Local energies for a lattice exciton on the complete bipartite graph of 2 + 3 sites

The bonds ⟨ij⟩ are 1–3, 1–4, 1–5, 2–3, 2–4, 2–5. An electron hops with amplitude −t and a hole with −t′. They have energy U on the same site and V on bonded sites. Enclose the lowest eigenvalue E₀ for
  (a) t = 1; t′ = 1; U = −2; V = −2
  (b) t = 1; t′ = 2; U = −8; V = −1
  (c) t = 1; t′ = 1; U = −4; V = −1

Bounds are rounded outwards (lower ones down, upper ones up). Percentages come from the rounded numbers as printed.

(a) Let ψ depend on the particles' sites, in the order named. No off-diagonal element is positive, so by Perron–Frobenius some ground state is nonnegative and has every symmetry. Up to the site permutations (3 4 5), (1 2) and (3 4), the amplitudes (with their weights) are ψ₁ on [1,1] (2), ψ₂ on [1,2] (2), ψ₃ on [1,3] (6), ψ₄ on [3,1] (6), ψ₅ on [3,3] (3), ψ₆ on [3,4] (6). The weight w counts the configurations that share an amplitude. H is symmetric for the squared norm Σ wψ², and ⟨H⟩ = Σ wψ(Hψ)/Σ wψ². On the amplitudes, H acts as
  (Hψ)₁ = −2ψ₁ − 3ψ₃ − 3ψ₄
  (Hψ)₂ = −3ψ₃ − 3ψ₄
  (Hψ)₃ = −ψ₁ − ψ₂ − 2ψ₃ − ψ₅ − 2ψ₆
  (Hψ)₄ = −ψ₁ − ψ₂ − 2ψ₄ − ψ₅ − 2ψ₆
  (Hψ)₅ = −2ψ₃ − 2ψ₄ − 2ψ₅
  (Hψ)₆ = −2ψ₃ − 2ψ₄
The row sums are −8, −6, −7, −7, −6, −4, so E₀ ≥ −8 (Gershgorin).

For any positive ψ, the lowest level is a weighted average of the entry-by-entry ratios Hψ/ψ, as the overlap of ψ with that nonnegative ground state shows. So the least ratio is a lower bound (Barta), while ⟨H⟩ is an upper bound. ψ = (4, 3, 3, 3, 3, 2) gives Hψ = (−26, −18, −20, −20, −18, −12), with ratios of about −6.5, −6, −6.67, −6.67, −6, −6. The least gives E₀ ≥ −20/3 ≥ −6.6667, and ⟨H⟩ = (−208 − 108 − 360 − 360 − 162 − 144)/(32 + 18 + 54 + 54 + 27 + 24) = −122/19 ≤ −6.4210.

ψ = (18, 12, 13, 13, 12, 8) gives Hψ = (−114, −78, −84, −84, −76, −52), with ratios of about −6.33, −6.5, −6.46, −6.46, −6.33, −6.5. The least gives E₀ ≥ −13/2 = −6.5, and ⟨H⟩ = (−4104 − 1872 − 6552 − 6552 − 2736 − 2496)/(648 + 288 + 1014 + 1014 + 432 + 384) = −2026/315 ≤ −6.4317.

ψ = (83, 57, 61, 61, 55, 38) gives Hψ = (−532, −366, −393, −393, −354, −244), with ratios of about −6.41, −6.42, −6.44, −6.44, −6.44, −6.42. The least gives E₀ ≥ −393/61 ≥ −6.4427, and ⟨H⟩ = (−88312 − 41724 − 143838 − 143838 − 58410 − 55632)/(13778 + 6498 + 22326 + 22326 + 9075 + 8664) ≤ −6.4324.

Hence −6.4427 ≤ E₀ ≤ −6.4324, a gap of 0.23% of the trial energy's depth below the best unsymmetrized configuration (at −2). Numerically (uncertified) E₀ ≈ −6.4325, so the lower bound has over 99% of the slack.

(b) Now
  (Hψ)₁ = −8ψ₁ − 6ψ₃ − 3ψ₄
  (Hψ)₂ = −6ψ₃ − 3ψ₄
  (Hψ)₃ = −2ψ₁ − 2ψ₂ − ψ₃ − ψ₅ − 2ψ₆
  (Hψ)₄ = −ψ₁ − ψ₂ − ψ₄ − 2ψ₅ − 4ψ₆
  (Hψ)₅ = −2ψ₃ − 4ψ₄ − 8ψ₅
  (Hψ)₆ = −2ψ₃ − 4ψ₄
The row sums are −17, −9, −8, −9, −14, −6, so E₀ ≥ −17.

ψ = (5, 2, 2, 2, 3, 1) gives Hψ = (−58, −18, −21, −19, −36, −12), with ratios −11.6, −9, −10.5, −9.5, −12, −12. The least gives E₀ ≥ −12, and ⟨H⟩ = (−580 − 72 − 252 − 228 − 324 − 72)/(50 + 8 + 24 + 24 + 27 + 6) = −1528/139 ≤ −10.9928.

ψ = (19, 6, 7, 7, 13, 4) gives Hψ = (−215, −63, −78, −74, −146, −42), with ratios of about −11.32, −10.5, −11.14, −10.57, −11.23, −10.5. The least gives E₀ ≥ −215/19 ≥ −11.3158, and ⟨H⟩ = (−8170 − 756 − 3276 − 3108 − 5694 − 1008)/(722 + 72 + 294 + 294 + 507 + 96) ≤ −11.0891.

ψ = (82, 23, 29, 27, 53, 15) gives Hψ = (−911, −255, −322, −298, −590, −166), with ratios of about −11.11, −11.09, −11.10, −11.04, −11.13, −11.07. The least gives E₀ ≥ −590/53 ≥ −11.1321, and ⟨H⟩ = (−149404 − 11730 − 56028 − 48276 − 93810 − 14940)/(13448 + 1058 + 5046 + 4374 + 8427 + 1350) ≤ −11.1025.

Hence −11.1321 ≤ E₀ ≤ −11.1025, a gap of 0.95% of the trial energy's depth below the best unsymmetrized configuration (at −8). Numerically E₀ ≈ −11.1026, so the lower bound has over 99% of the slack.

(c) Now
  (Hψ)₁ = −4ψ₁ − 3ψ₃ − 3ψ₄
  (Hψ)₂ = −3ψ₃ − 3ψ₄
  (Hψ)₃ = −ψ₁ − ψ₂ − ψ₃ − ψ₅ − 2ψ₆
  (Hψ)₄ = −ψ₁ − ψ₂ − ψ₄ − ψ₅ − 2ψ₆
  (Hψ)₅ = −2ψ₃ − 2ψ₄ − 4ψ₅
  (Hψ)₆ = −2ψ₃ − 2ψ₄
The row sums are −10, −6, −6, −6, −8, −4, so E₀ ≥ −10.

ψ = (6, 3, 3, 3, 4, 2) gives Hψ = (−42, −18, −20, −20, −28, −12), with ratios of about −7, −6, −6.67, −6.67, −7, −6. The least gives E₀ ≥ −7, and ⟨H⟩ = (−504 − 108 − 360 − 360 − 336 − 144)/(72 + 18 + 54 + 54 + 48 + 24) = −302/45 ≤ −6.7111.

ψ = (19, 8, 9, 9, 13, 6) gives Hψ = (−130, −54, −61, −61, −88, −36), with ratios of about −6.84, −6.75, −6.78, −6.78, −6.77, −6. The least gives E₀ ≥ −130/19 ≥ −6.8422, and ⟨H⟩ = (−4940 − 864 − 3294 − 3294 − 3432 − 1296)/(722 + 128 + 486 + 486 + 507 + 216) = −3424/509 ≤ −6.7269.

ψ = (81, 33, 37, 37, 54, 22) gives Hψ = (−546, −222, −249, −249, −364, −148), with ratios of about −6.74, −6.73, −6.73, −6.73, −6.74, −6.73. The least gives E₀ ≥ −182/27 ≥ −6.7408, and ⟨H⟩ = (−88452 − 14652 − 55278 − 55278 − 58968 − 19536)/(13122 + 2178 + 8214 + 8214 + 8748 + 2904) ≤ −6.7349.

Hence −6.7408 ≤ E₀ ≤ −6.7349, a gap of 0.22% of the trial energy's depth below the best unsymmetrized configuration (at −4). Numerically E₀ ≈ −6.73500, so the lower bound has 98% of the slack.